A spin-1 Coulomb problem with Rashba coupling, in a Zeeman field

In effective atomic units, H = ½p² + 1.5(S_xp_y − S_yp_x) − 0.05S_z − 1/r, with spin-1 matrices S. Enclose E, the second level with J_z = L_z + S_z = 1 and even parity in z, in the 3D continuum.

Bounds, including intermediate ones, are rounded outwards (lower ones down, upper ones up). Gaps and percentages come from the printed numbers.

Without the attraction, H₀ has the lowest band ½p² − √((1.5p_y)² + (1.5p_x)² + 0.05²). At its minimum the spin makes an angle with the field whose cosine is 1/45, and the energy is E₀ = −1.5²/2 − 0.05²/4.5 ≈ −1.12556.

Giving 0.125p² to the attraction puts its second level in this sector, n = 2, at −0.125/0.25. Then the band of H₀ − 0.125p² starts at −1.5²/1.5 − 0.75·0.05²/4.5 ≥ −1.5005. Together, E ≥ −2.0005.

To prove E ≥ ε, show that H − ε has at most one negative eigenvalue. For a share t of the kinetic energy, write H − ε = [t(p² + λ²)/2 − 1/r] + W. The bracket is diagonal in the Sturmians, which are Coulomb functions with the common exponent λ and ⟨1/r⟩ = 1. Its entries are tλn − 1, with n = radial nodes + ℓ + 1, so only the first few are negative. If W ≥ 0, then W ≥ WP(PWP)⁻¹PW for any projector P (Aronszajn), and with P on a few Sturmians that leaves a finite matrix.

Now P takes all Sturmians with n ≤ N. The upper bound is Rayleigh–Ritz's in the same shells, with its own λ, and both are checked in interval arithmetic.
N | functions | λ | t | lower | upper | gap/binding | seconds, given λ
2 | 3 | 1.8 | 0.2 | −1.74 | −0.1 | 8.7 | 0.009
3 | 7 | 1.8 | 0.17 | −1.64 | −0.56 | 5.7 | 0.009
5 | 19 | 1.8 | 0.12 | −1.48 | −1.11 | 2.0 | 0.01
7 | 37 | 1.5 | 0.11 | −1.396 | −1.248 | 0.78 | 0.01
10 | 75 | 1.5 | 0.089 | −1.340 | −1.300 | 0.21 | 0.02
14 | 147 | 1.5 | 0.081 | −1.3171 | −1.3127 | 0.023 | 0.03
20 | 300 | 1.5 | 0.08 | −1.314394 | −1.314288 | 5.6e-4 | 0.1
28 | 588 | 1.5 | 0.08 | −1.31433547 | −1.31433495 | 2.8e-6 | 0.4
With E₀ = −1013/900, the binding energy obeys 0.18877939 ≤ E₀ − E ≤ 0.18877992, and relative gaps use its lower end. The earlier lower bound falls short of the best upper one by 363% (shared kinetic energy).

Keeping only the lowest angular momenta, at N = 20 and the same λ, with t searched afresh:
max ℓ | its weight in ψ at N = 28 (uncertified) | lower | upper
0 | 0.1290 | −1.76 | −0.1
1 | 0.3141 | −1.73 | −0.65
2 | 0.2553 | −1.52 | −1.16
3 | 0.1237 | −1.46 | −1.232
4 | 0.0813 | −1.405 | −1.277

The best Ritz function's moments (uncertified) are ⟨1/r⟩ ≈ 0.342, ⟨r⟩ ≈ 3.73, ⟨S_xp_y − S_yp_x⟩ ≈ −1.52 and ⟨S_z⟩ ≈ 0.0413.

Other levels, bounded the same way:
sector | level | lower | upper | level − E ≥ | ≤
J_z = 0, even in z | 1 | −1.96567 | −1.96566 | −0.65134 | −0.65132
J_z = 2, even in z | 1 | −1.50905 | −1.50902 | −0.19472 | −0.19468
J_z = −1, even in z | 1 | −1.77046 | −1.77044 | −0.45613 | −0.45610
J_z = 1, even in z | 1 | −1.78894 | −1.78893 | −0.47461 | −0.47459

Varying the Zeeman field:
Zeeman field | E₀ | binding at least | at most
0 | −1.125 | 0.18787 | 0.18790
0.025 | −1.125 | 0.18831 | 0.18833
0.05 | −1013/900 | 0.18877 | 0.18878
0.1 | −2029/1800 | 0.18979 | 0.18981
0.2 | −2041/1800 | 0.19224 | 0.19226